A ring of 21 squares around 1/2 of a flux quantum

A B C D E ·
F ○ ○ G H I
J K ○ ○ L M
N O P Q R ·
S T · U · ·

A flux f = 1/2 threads the hole ○, and the lettered unit squares are field-free, with Neumann walls. Bound the lowest eigenvalue λ₁ of the continuum magnetic Laplacian.

Bounds, including those on the difference between two levels, are rounded outwards (lower ones down, upper ones up). Gaps and that difference come from the printed bounds.

For an upper bound, let ψ have constant modulus, and let its phase change only across the strips from the hole to the outside: B, C, F and P of length 1; DG, JK, LM and QU of length 2; GHI and KOT of length 3. They cross at right angles in G and K, and add like resistors, to Σ1/length = 20/3, so λ₁ ≤ π²/(21×20/3) ≤ 0.0705.

From below, split ψ into its means on the squares and a remainder, which costs at least π². That gives 1/λ₁ ≤ 1/a + 1/π², where a is the lowest level of the squares' graph Laplacian, with the phase π on OP. Less 0.0348, that matrix has these Gaussian pivots:

square | neighbours | diagonal | pivot
A | B F | 1.9652 | 1.965
B | A C | 1.9652 | 1.456
C | B D | 1.9652 | 1.279
D | C E G | 2.9652 | 2.183
E | D H | 1.9652 | 1.507
F | A J | 1.9652 | 1.138
G | D H | 1.9652 | 1.344
H | E G I L | 3.9652 | 2.008
I | H M | 1.9652 | 1.467
J | F K N | 2.9652 | 2.041
K | J O | 1.9652 | 1.475
L | H M R | 2.9652 | 2.285
M | I L | 1.9652 | 0.487
N | J O S | 2.9652 | 2.287
O | K N P T | 3.9652 | 2.490
P | O Q | 1.9652 | 1.564
Q | P R U | 2.9652 | 2.326
R | L Q | 1.9652 | 0.396
S | N T | 1.9652 | 1.334
T | O S | 1.9652 | 0.143
U | Q | 0.9652 | 0.00050

All 21 are positive, so a > 0.0348 and λ₁ ≥ 0.0346. On Crouzeix–Raviart triangles of diameter h:

h | edges | Liu's bound | linear Ritz | gap/Ritz | time
1 | 143 | 0.0379 | 0.0460 | 18% | 20 ms
1/2 | 538 | 0.0398 | 0.0431 | 7.7% | 40 ms
1/4 | 2084 | 0.0407 | 0.0420 | 3.1% | 70 ms
1/8 | 8200 | 0.04109 | 0.04160 | 1.2% | 0.4 s

Given Liu's bound on a higher level, Lehmann–Goerisch with quartic elements encloses two.

f | graph bound | given | λ₁ | λ₂ | strips' bound
1/16 | 0.000627 | λ₃ ≥ 0.278 | 0.0007671 to 0.0007672 | 0.1368 to 0.1369 | π²/8960 ≤ 0.00111
1/8 | 0.00249 | λ₃ ≥ 0.29 | 0.003062 to 0.003063 | 0.1280 to 0.1281 | π²/2240 ≤ 0.00441
1/4 | 0.00993 | λ₃ ≥ 0.326 | 0.01214 to 0.01215 | 0.1023 to 0.1024 | π²/560 ≤ 0.0177
3/8 | 0.0219 | λ₃ ≥ 0.368 | 0.02678 to 0.02680 | 0.07486 to 0.07487 | 9π²/2240 ≤ 0.0397
7/16 | 0.0293 | λ₃ ≥ 0.386 | 0.03550 to 0.03551 | 0.06270 to 0.06271 | 7π²/1280 ≤ 0.0540
1/2 | 0.0346 | λ₃ ≥ 0.395 | 0.04133 to 0.04134 | 0.05570 to 0.05571 | π²/140 ≤ 0.0705

At f = 1/2 they avoid crossing by 0.0143 to 0.0144, and the lower quartic state has these probabilities, in percent and uncertified:

0.4 0.1 1.1 3.0 4.3   ·
1.6   ○   ○ 4.0 5.2 5.9
3.9 4.9   ○   ○ 6.3 6.4
5.4 5.9 6.8 7.4 7.2   ·
6.1 6.3   · 7.8   ·   ·